The saturation field of the Hubbard model on the diamond lattice

Spin-½ electrons move on an infinite three-dimensional lattice with sites A and B in each cell. Each cell's bonds, with the far end's cell offset in brackets, are A–B, B–A(1,0,0), B–A(0,1,0), B–A(0,0,1). Each site has four bonds.

  H = −Σ_bonds t T_ij + Σ_sites (U/2) q_i²,

with T_ij = Σ_σ (c†_iσ c_jσ + h.c.) and q_i = n_i − 1. Here t = 1 and U = 1. There is n = 1 electron per site. A field adds −ω times the total Sᶻ. What is the least ω = ω_c at which the state with all spins up is a ground state?

Bounds are rounded outwards (lower ones down, upper ones up), and Lanczos's values of Δ up. Percentages come from the printed bounds.

A lower bound on ω_c. The polarized state cannot hop, and is an eigenstate of H with energy 0 per site. If one flipped spin changes H by Δ, a dilute gas of them wins for ω < −Δ. Apply S⁻_A − S⁻_B, summed over the cells R with phase exp(ik·R) at k = (0, 0, 0). Lanczos's recursion from this state has the diagonal elements 0, 1, 1, 1, 1 and squared couplings 16, 12, 20, 13.6. Two vectors give Δ = 0.5 − √(0.25 + 16) ≤ −3.5311, and further ones −4.6098, −5.4721 and −5.9074.
A larger basis has every configuration, up to translation, that H reaches in a few steps from a flip within one site. With 82 of them, the lowest Δ is about −5.472 at k = (0, 0, 0), −5.128 at (0, 0, π/2), −4.488 at (0, 0, π), −5.000 at (0, π/2, π/2), −3.683 at (0, π, π), −4.886 at (2π/3, 2π/3, 2π/3) and −3.636 at (π, π/2, −π/2). At k = (0, 0, 0) the proved bounds are:
steps | configurations | ω_c is at least
1 | 10 | 3.5311
2 | 34 | 4.6098
3 | 82 | 5.4721
4 | 166 | 5.9176
6 | 478 | 6.4144
7 | 726 | 6.5522
The flip can also fall apart. A hole at k = (0, 0, 0) changes H by at most −3.5000, and a distant down electron at k = (0, 0, 0) by at most −3.5000, so ω_c ≥ 7, which is better.

An upper bound. Spread the terms of one cell of H − ωSᶻ over equivalent places in a cluster operator h. The whole is then a positive sum of symmetric copies of h, so if all spins up is lowest in each, it is an exact ground state. The table has the least ω for which this was proved, with each type of term's total shared equally and with the shares optimized. All sites are equivalent. Sites are named by position, so B100 is site B of cell (1,0,0).
row | sites | bonds | equal weights | optimized | excess over 7 | seconds
(a) | A000 B000 | 1 | 7.516 | 7.516 | 7.4% | <0.1
(b) | A000 B000 A001 | 2 | 7.880 | 7.353 | 5.0% | <0.1
(c) | A000 B000 A001 A010 | 3 | 8.590 | 7.269 | 3.8% | <0.1
(d) | A000 B000 A001 A010 A100 | 4 | 9.330 | 7.217 | 3.1% | 0.1
(e) | B000 A001 B001 A010 B010 A011 | 6 | 7.189 | 7.189 | 2.7% | 0.4
(f) | A000 B000 A001 B001 A010 A100 | 5 | 9.254 | 7.184 | 2.6% | 0.8
(g) | A001 B001 B010 A011 B100 A101 A110 | 7 | 7.590 | 7.162 | 2.3% | 2
(h) | A001 B001 A002 B010 A011 B011 A101 | 6 | 9.415 | 7.159 | 2.3% | 3

Row (a), with sites numbered from 1 as listed, has bonds 12. At ω = 7.52, take
  h = −4 T_12 + (q_1² + q_2²)/2 − 15.04(Sᶻ_1 + Sᶻ_2)/2.
All spins up has −7.52. With Sᶻ lower by ½, 1, 3/2, … the lowest levels exceed that by about 0.26, 0.004, 7.78, 15.04. So ω_c ≤ 7.52. The table's 7.516 has a separate certificate, not shown, with less rounded coefficients.

Row (b) has bonds 12 23. At ω = 7.36, take
  h = −4(T_12 + T_23)/2 + 0.324(q_1² + q_3²)/2 + 0.676 q_2² − 7.363(Sᶻ_1 + Sᶻ_3)/2 − 7.357 Sᶻ_2.
All spins up has −7.36. The levels exceed that by about 0.12, 0.005, 1.90, 3.63, 9.47, 14.72. So ω_c ≤ 7.36. The table's 7.353 has a separate certificate.

Row (d) has bonds 12 23 24 25. At ω = 7.22, take
  h = −4(T_12 + T_23 + T_24 + T_25)/4 + 0.391(q_1² + q_3² + q_4² + q_5²)/4 + 0.609 q_2² − 7.222(Sᶻ_1 + Sᶻ_3 + Sᶻ_4 + Sᶻ_5)/4 − 7.218 Sᶻ_2.
All spins up has −7.22. The levels exceed that by about 0.04, 0.001, 0.96, 1.78, 2.74, 3.55, 4.52, 5.33, 10.26, 14.44. So ω_c ≤ 7.22. The table's 7.217 has a separate certificate.

Row (e) has bonds 12 14 23 36 45 56. At ω = 7.19, take
  h = −4(T_12 + T_14 + T_23 + T_36 + T_45 + T_56)/6 + (q_1² + q_2² + q_3² + q_4² + q_5² + q_6²)/6 − 14.38(Sᶻ_1 + Sᶻ_2 + Sᶻ_3 + Sᶻ_4 + Sᶻ_5 + Sᶻ_6)/6.
All spins up has −7.19. The levels exceed that by about 0.03, 0.0004, 0.64, 1.16, 1.81, 2.34, 4.21, 5.96, 7.83, 9.59, 12.02, 14.38. So ω_c ≤ 7.19. The table's 7.189 has a separate certificate.

Row (h) is best, and equal weights reach only 7.189. Result: 7 ≤ ω_c ≤ 7.159. So no larger complex can lie more than 0.159 per flip below the best of the trial states. The upper bound comes from row (h), by a separate certificate that is not shown.